Ground state of 4 logarithmic charges on the half-line x > 0 beside 1 fixed charge

4 classical unit charges move on the half-line x > 0, with the pair energy −ln|x − x′|. Each also has the energy U(x) = (1/2)x − ln|x|, from a uniform field and a charge 1 fixed at 0. Find the lowest energy E₀, and how close small clusters come to it from below.

Bounds are rounded outwards (lower ones down, upper ones up). Gaps come from the printed bounds.

With the order fixed, every term is convex, so the energy lies above its tangent plane and a stationary point is that sector's minimum. Following Stieltjes, let y = Π(x − x_i). The force on x_i from the other mobile charges is y″/(2y′), and must equal U′ = 1/2 − 1/x. So xy″ + (−x + 2)y′ vanishes at all 4 zeros of y, and is a multiple of y. The leading power fixes the factor as −4.

The operator acts as x ↦ −x + 2, x² ↦ −2x² + 6x, x³ ↦ −3x³ + 12x², x⁴ ↦ −4x⁴ + 20x³. Matching powers from the top, each coefficient is the one before times −20, −6, −2, −1/2, so y is proportional to the Laguerre polynomial x⁴ − 20x³ + 120x² − 240x + 120, with zeros at 0.743, 2.572, 5.731, 10.954.

The energy needs only symmetric functions. The discriminant Π(x_i − x_j)² is 2¹⁴·3⁴·5³, while |y(0)| = 2³·3·5 and Σx = 20. So
E₀ = 10 − 10 ln 2 − 3 ln 3 − 2.5 ln 5,
which lies between −4.250904 and −4.250903.

Cluster bounds, for comparison. Averaging over all subsets of m charges, E is 12/(m(m − 1)) times the mean energy of a subset in the weaker field tU, with t = (m − 1)/3. The same equation gives a subset's minimum. The last column is the gap per pair, relative to the unit coupling.
m | t | polynomial | best positions | minimum | factor | lower bound | gap
2 | 1/3 | x² − 10x + 10 | 1.127, 8.873 | −1.14803 | 6 | −6.889 | 44%
3 | 2/3 | 2x³ − 30x² + 105x − 70 | 0.871, 3.948, 10.181 | −2.55531 | 2 | −5.111 | 14%